Rydberg blockade on a king's graph with vacancies (54 atoms), at detuning Δ = 6

54 atoms sit on a square grid of spacing 1 (dots are empty):
  1  2  3  4  5  .  6  7
  8  9 10 11 12 13  . 14
 15 16 17 18 19 20 21 22
 23 24 25 26 27 28  . 29
  . 30 31 32  . 33  . 34
 35 36  . 37 38 39 40 41
  . 42 43 44 45 46 47 48
 49  .  . 50 51 52 53 54
A radius of 1.6 blockades 149 pairs. No such pair may be doubly excited. In units of half the Rabi frequency, H = −Σ σˣᵢ − Δk on the allowed configurations, where k counts excited atoms and Δ = 6. Bound the lowest energy E₀.

Bounds, including those on Hψ/ψ, ⟨k⟩ and the cliques' levels, are rounded outwards (lower ones down, upper ones up). Widths come from the printed bounds.

Keeping the blockade only inside the cliques {1,2,8,9}, {3,4,10,11}, {5,12,13}, {6,7,14}, {15,16,23,24}, {17,18,25,26}, {19,20,27,28}, {21,22,29}, {30,35,36}, {31,32,37}, {33,38,39}, {34,40,41}, {42,49}, {43,44,50}, {45,46,51,52}, {47,48,53,54} enlarges the space, which can only lower the energy. Each clique is then a superatom whose drive grows as √size, with lowest level −(6 + √(36 + 4×4))/2 > −6.606, −(6 + √(36 + 4×3))/2 > −6.465 and −(6 + √(36 + 4×2))/2 > −6.317, so E₀ ≥ −7×6.606 − 8×6.465 − 6.317 = −104.279. Keeping it inside the larger parts {1…27} and {28…54}, with 17,962 and 38,359 states, certified diagonalization gives E₀ ≥ −50.379 − 62.287 = −112.666.

Off-diagonal elements are ≤ 0, so E₀ ≥ min Hψ/ψ for any ψ > 0 (Barta). The N(k) configurations with k excitations leave at most F(k) atoms free to be excited. Take ψ = 1.65ᵏ. Then Hψ/ψ (last column) is lowest for an excited set that leaves the most free:
k | N | F | −k/1.65 − 6k − 1.65F ≥
0 | 1 | 54 | −89.1
1 | 54 | 52 | −92.41
2 | 1282 | 49 | −94.07
3 | 17,703 | 46 | −95.72
4 | 158,602 | 43 | −97.38
5 | 974,030 | 40 | −99.04
6 | 4,225,961 | 36 | −99.04
7 | 13,162,098 | 32 | −99.05
8 | 29,624,035 | 29 | −100.7
9 | 48,150,303 | 26 | −102.36
10 | 56,112,972 | 23 | −104.02
11 | 46,225,839 | 19 | −104.02
12 | 26,304,457 | 16 | −105.68
13 | 9,964,396 | 12 | −105.68
14 | 2,360,870 | 8 | −105.69
15 | 310,755 | 4 | −105.7
16 | 16,932 | 0 | −105.7
So this ψ gives E₀ ≥ −105.70. From above, ψ = 6.5ᵏ weights the rows by N×42.25ᵏ, mostly k = 14 (5.1%), k = 15 (28.6%) and k = 16 (65.8%). The unrounded weights give ⟨k⟩ ≥ 15.594, so E₀ ≤ −(6 + 2/6.5)⟨k⟩ ≤ −98.36.

Now let ψ be any function of k. Barta gives E₀ ≥ −105.68 if every ratio r(k) = ψ(k+1)/ψ(k) has F(k)r(k) ≤ 105.68 − 6k − k/r(k−1). Rounding each down:
  r(0) = 105.68/54 → 1.957
  r(1) = (105.68 − 6 − 1/1.957)/52 → 1.907
  r(2) = (105.68 − 12 − 2/1.907)/49 → 1.89
  r(3) = (105.68 − 18 − 3/1.89)/46 → 1.871
  then 1.849, 1.824, 1.844, 1.871, 1.841, 1.799, 1.744, 1.756, 1.677, 1.66, 1.655, 1.654
and finally 105.68 − 96 − 16/1.654 ≈ 0.0065 ≥ 0. This is a tridiagonal eigenproblem with squared off-diagonals (k+1)F(k) = 54, 104, 147, 184, 215, 240, 252, 256, 261, 260, 253, 228, 208, 168, 120, 64. Rayleigh's upper bound replaces F(k) by its mean (k+1)N(k+1)/N(k), giving 54, 95.0, 124, 143, 154, 156, 153, 144, 132, 117, 99.7, 81.9, 64.0, 46.4, 29.6, 13.9.

Barta's and Rayleigh's bounds, each optimized separately, with parameters counted after symmetry and widths relative to the 2.38 that driving provably gains below −96:
  ψ(k), from the two tridiagonal eigenvalues (16 parameters): [−105.68, −98.38], 307%
The cliques do better from below, and narrow that to [−104.279, −98.38], 248%.

Elsewhere ψ(k) gives [−11.82, −10.40] at Δ = −4, [−30.61, −23.24] at Δ = 0, [−51.30, −40.04] at Δ = 2 and [−323.17, −320.69] at Δ = 20. For large Δ the ends approach −16Δ − 64/Δ and −16Δ − 13.9/Δ.